Electrons at fillings 2/9, 3/8 and 4/5 of the n = 2 Landau level, above a metal gate

Spin-polarized electrons on the infinite plane are confined to the n = 2 Landau level, with ν particles per flux quantum. Lengths are in magnetic lengths ℓ, and energies in e²/ℓ. A metal plane at distance 1 gives each charge an opposite image. The pair potential is v(r) = 1/r − 1/√(r² + 4), with transform v̂(k) = 2π(1 − exp(−2k))/k. The level's form factor is F = 1 − x + (1/8)x², with x = k². We bound ε, the least interaction energy per particle less the uniform mean field, in this projected model.

Bounds are rounded outwards: lower ones and their terms down, and upper ones (the trial states' energies) up. Gaps and percentages come from the printed numbers.

The guiding centres Rⱼ have a structure factor s = ⟨|Σⱼ exp(ik·Rⱼ)|²⟩/N ≥ 0, averaged over angles and without the mean density's peak. Write x = k² and [f] = ∫s f exp(−x/2) dx. A particle has on average aₘ = 2ν − 2(−1)ᵐ + [Lₘ] ≥ 0 partners of relative angular momentum m, with Laguerre's Lₘ(x). The statistics make aₘ = 0 for even m. Pairs of holes can't be negative in number either, so aₘ ≥ 8 − 4/ν for odd m. With U = (1 − x + (1/8)x²)² v̂/(4π), ε = ε₀ + [U]/2, where ε₀ = −½∫U exp(−x/2) dx = −0.249121, rounded down. Since s ≥ 0, any W ≤ U has [W] ≤ [U]. A certificate is a W whose moment the constraints bound from below. Interval arithmetic proves each inequality for all x > 0.

Those are the pair constraints. For three-fermion operators O, ⟨O†O + OO†⟩ ≥ 0 gives matrix conditions on the same unknowns. T2 is for a pair with odd m and a hole with angular momentum j about it, up to some m + j. Its diagonal is aₘ/4 + [ψ] ≥ 1, where ψ = 2(i!/(i + l)!) xˡ Lᵢ⁽ˡ⁾(x)² exp(−x/2), i = min(m, j) and l = |m − j|. T1 is for three particles, up to some total angular momentum, and starts with 3a₁ + a₃ ≥ 16 − 16/(3ν).

ν = 2/9. Use T2 for m = 3 and j = 2, with ψ = (2/3)x(3 − 3x + (1/2)x²)² exp(−x/2). The optimum with pair constraints alone violates it, with a₃/4 + [ψ] = 0.922.
W = 0.0842L₀ + 0.0403L₂ + 0.02375L₃ + 0.0673L₄ + 0.0111L₅ + 0.0214ψ = 0.22665 − 0.47655x + 0.62635x²/2 − 0.40395x³/6 + 0.1228x⁴/24 − 0.0111x⁵/120 + 0.0214ψ ≤ U

x | 0.5 | 1.2 | 2 | 3.9 | 6.6 | 10 | 15
U | 0.1510 | 0.0002 | 0.0832 | 0.2477 | 0.0046 | 1.933 | 25.75
W | 0.0732 | −0.0001 | 0.0771 | 0.2476 | 0.0041 | 1.879 | 25.70

So [W] = 0.3353 − 0.4533ν + 0.0184a₃ + 0.0111a₅ + 0.0214(a₃/4 + [ψ] − 1), and ε ≥ −0.24913 + 0.11728 = −0.13185.

ν = 3/8. Use T2 for m = 1 and j = 1, with ψ = 2(1 − x)² exp(−x/2). The optimum with pair constraints alone violates it, with a₁/4 + [ψ] = 0.823.
W = 0.052L₀ + 0.01425L₁ + 0.032L₂ + 0.054L₄ + 0.007L₅ + 0.057ψ = 0.15925 − 0.32925x + 0.426x²/2 − 0.286x³/6 + 0.089x⁴/24 − 0.007x⁵/120 + 0.057ψ ≤ U

x | 0.5 | 1.3 | 2 | 4 | 5.8 | 10 | 14.6
U | 0.1510 | 0.0031 | 0.0832 | 0.2454 | 0.0729 | 1.933 | 22.26
W | 0.0643 | 0.0022 | 0.0708 | 0.2280 | 0.0728 | 1.812 | 22.22

So [W] = 0.2905 − 0.3185ν + 0.007a₅ + 0.057(a₁/4 + [ψ] − 1), and ε ≥ −0.24913 + 0.08553 = −0.16360.

ν = 4/5. Use T2 for m = 3 and j = 2, with ψ = (2/3)x(3 − 3x + (1/2)x²)² exp(−x/2).
W = 0.0844L₀ + 0.0404L₂ + 0.023675L₃ + 0.0673L₄ + 0.0112L₅ + 0.0211ψ = 0.226975 − 0.477025x + 0.627225x²/2 − 0.404875x³/6 + 0.1233x⁴/24 − 0.0112x⁵/120 + 0.0211ψ ≤ U

x | 0.5 | 1.2 | 2 | 4 | 6.6 | 10 | 15
U | 0.1510 | 0.0002 | 0.0832 | 0.2454 | 0.0046 | 1.933 | 25.75
W | 0.0732 | 0.0001 | 0.0771 | 0.2452 | 0.0039 | 1.882 | 25.68

So [W] = 0.06119 + 0.0184(a₃ − 3) + 0.0112(a₅ − 3) + 0.0211(a₃/4 + [ψ] − 1), and ε ≥ −0.24913 + 0.03059 = −0.21854.

Upper bounds come from Hartree–Fock states. Uniform occupation gives νε₀, and each density wave adds its direct energy less its exchange.

State | ν = 2/9 | ν = 3/8 | ν = 4/5
uniform occupation | −0.0553 | −0.0934 | −0.1992
stripes | −0.1030 (period 6) | −0.1394 (period 6.1) | −0.2111 (period 6)
triangular Wigner crystal | −0.1062 | −0.1186 | −0.2131 (of holes)
triangular crystal of 2-particle bubbles | −0.1100 | −0.1396 | −0.2119 (of holes)
triangular crystal of 3-particle bubbles | −0.0824 | −0.1410 | −0.2039 (of holes)
triangular crystal of 4-particle bubbles | – | −0.1294 | –

Optimized lower bounds follow, first from the pair constraints up to a given m, and last with one group of them left out.

Constraints | ν = 2/9 | ν = 3/8 | ν = 4/5 | Time
s ≥ 0 alone | −0.2492 | −0.2492 | −0.2492 | –
m ≤ 1 | −0.2492 | −0.2492 | −0.2492 | 0.09 s
m ≤ 3 | −0.2492 | −0.2492 | −0.2492 | 0.1 s
m ≤ 5 | −0.1361 | −0.1681 | −0.2197 | 0.04 s
m ≤ 7 | −0.1294 | −0.1671 | −0.2178 | 0.09 s
m ≤ 11 | −0.1294 | −0.1664 | −0.2177 | 0.07 s
m ≤ 15 | −0.1292 | −0.1664 | −0.2177 | 0.1 s
m ≤ 19 | −0.1291 | −0.1664 | −0.2177 | 0.1 s
pairs and T1 to 15 | −0.1291 | −0.1639 | −0.2177 | 0.3 s
pairs and T2 to 4 | −0.1291 | −0.1615 | −0.2177 | 0.2 s
pairs and T2 to 10 | −0.1277 | −0.1588 | −0.2175 | 0.6 s
pairs and T1 to 15 and T2 to 16 | −0.1271 | −0.1560 | −0.2172 | 1.1 s
m ≤ 19 without the statistics' zeros | −0.1292 | −0.1668 | −0.2177 | –
m ≤ 19 without aₘ ≥ 0 | −0.1528 | −0.1717 | −0.2177 | –
m ≤ 19 without hole pairs | – | – | −0.2244 | –

With gaps relative to the best trial state's gain over uniform occupation:
At ν = 2/9, −0.1271 ≤ ε ≤ −0.1100 (31%); T1 and T2 close 10% of the gap that pairs leave.
At ν = 3/8, −0.1560 ≤ ε ≤ −0.1410 (32%); T1 and T2 close 41% of the gap that pairs leave.
At ν = 4/5, −0.2172 ≤ ε ≤ −0.2131 (29%); T1 and T2 close 11% of the gap that pairs leave.

The first amplitudes at the relaxations' optima are uncertified, and 0 means under 0.0005.

m | 1 | 3 | 5 | 7
pseudopotential Vₘ | 0.0963 | 0.0861 | 0.0584 | 0.0265
ν = 2/9: aₘ with pair constraints | 0.29 | 0 | 0 | 0
with T1 and T2 | 0.35 | 0 | 0 | 0.92
in the best trial state | 1.00 | 0.01 | 0.12 | 0.41
ν = 3/8: aₘ with pair constraints | 1.52 | 0 | 0 | 3.27
with T1 and T2 | 1.37 | 0.46 | 0.33 | 2.82
in the best trial state | 1.52 | 0.75 | 0.79 | 1.31
ν = 4/5: aₘ with pair constraints | 3.02 | 3.00 | 3.00 | 3.00
with T1 and T2 | 3.04 | 3.00 | 3.00 | 3.18
in the best trial state | 3.00 | 3.04 | 3.18 | 3.35